Casimir inequalities for a spin-1 Heisenberg strip with four sites per cell

Each cell n ∈ ℤ has spins aₙ, bₙ, cₙ and dₙ of length 1 (ħ = 1), and

H = Σₙ [aₙ·cₙ + aₙ·dₙ + dₙ·cₙ₊₁ + bₙ·aₙ₊₁ + cₙ·bₙ₊₁].

Bound the ground-state energy per cell, e, in exact rationals by adding angular momenta.

Bounds are rounded outwards (lower ones down, upper ones up). The gap and percentages come from the printed bounds, and the one after “at most” is rounded up.

Averaged over n, let x = ⟨aₙ·cₙ⟩, y = ⟨aₙ·dₙ + dₙ·cₙ₊₁⟩/2 and z = ⟨bₙ·aₙ₊₁ + cₙ·bₙ₊₁⟩/2, so that e = x + 2y + 2z. A block here is two groups of spins, with one coupling inside each and one between them. The pairs in a group of total length A add up to [A(A + 1) − Σs(s + 1)]/2, and groups of lengths A ≥ B have a scalar product in [−B(A + 1), AB]. A block's lowest level, averaged over its images under the lattice's symmetries, is a linear inequality on the means, and a linear program combines these.

Single bonds give x ≥ −2, y ≥ −2 and z ≥ −2, so e ≥ −2 − 4 − 4 = −10.

Blocks of three spins:
- a₁·(c₁ + d₁) ≥ −1×(2 + 1), so x + y ≥ −3 (the last optimum had −4).
- d₁·(a₁ + c₂) ≥ −1×(2 + 1), so y ≥ −3/2 (was −2).
- b₂·(c₁ + a₃) ≥ −1×(2 + 1), so z ≥ −3/2 (was −2).
Then e = (x + y) + y + 2z ≥ −3 − 3/2 − 3 = −15/2 = −7.5. An optimal point is x = −3/2, y = −3/2, z = −3/2.

Blocks of four spins:
- a₂·(b₁ + c₂ + d₂) ≥ −1×(3 + 1), so x + y + z ≥ −4 (was −9/2).
Then e = (x + y + z) + y + z ≥ −4 − 3/2 − 3/2 = −7. An optimal point is x = −1, y = −3/2, z = −3/2. Such blocks of five or six gain nothing in x, y and z alone.

All two-group blocks of up to six among seven consecutive spins (ordered a₁, b₁, c₁, d₁, a₂, …), with 15 unknowns, give e ≥ −6.8238 from 15 inequalities, a separate certificate that is not printed.

From above, take products of blocks in which two groups at full length are coupled to their least total spin. The projection theorem gives the moments, and a bond between blocks has their product. Periods of 1 and 2 cells were searched.
- Single spins, repeated every cell: point a₁, c₁ up and b₁, d₁ down. Then x = 1, y = −1 and z = −1, so e ≤ −3.
- Pairs, repeated every cell: couple b₁ with a₂ to a singlet, so that ⟨b₁·a₂⟩ = −2; likewise d₁ with c₂. Then x = 0, y = (0 − 2)/2 = −1 and z = (−2 + 0)/2 = −1, so e ≤ −4.
- Up to five spins, repeated every cell: couple a₁ + b₂ (spin 2) with c₁ + d₁ (spin 2) to a singlet, so that, for example, ⟨a₁·c₁⟩ = −3/2. Then x = −3/2, y = (−3/2 + 0)/2 = −3/4 and z = (0 − 3/2)/2 = −3/4, so e ≤ −9/2 = −4.5.

Numerically, weighted clusters of 8 spins certify e ≥ −7.215 (0.08 s for the best cluster tried), and a matrix-product state of bond dimension 32 certifies e ≤ −6.100 (3 s). The gap between the rational bounds −6.8238 (from all two-group blocks) and −9/2 is 2.32, about 38% of |e| ≈ 6.100. By the numerical bounds, the rational lower bound's own error is at most 32% of that gap.

The matrix-product state has x = −0.963, y = −1.285 and z = −1.284 (uncertified). Its excess over −7, which includes its own error, is the sum of each inequality's slack times its multiplier:

inequality | slack | multiplier | product
x + y + z ≥ −4 | 0.468 | 1 | 0.468
y ≥ −3/2 | 0.215 | 1 | 0.215
z ≥ −3/2 | 0.216 | 1 | 0.216

These products, from the rounded means, add up to 0.899.

With coupling J on the z bonds, e = x + 2y + 2Jz. Leaving out the uncoupled pairs, the inequalities above give:

J | optimal x, y, z | e ≥
0 to 1/2 | −3/2, −3/2, −1 | −9/2 − 2J
1/2 to 4 | −1, −3/2, −3/2 | −4 − 3J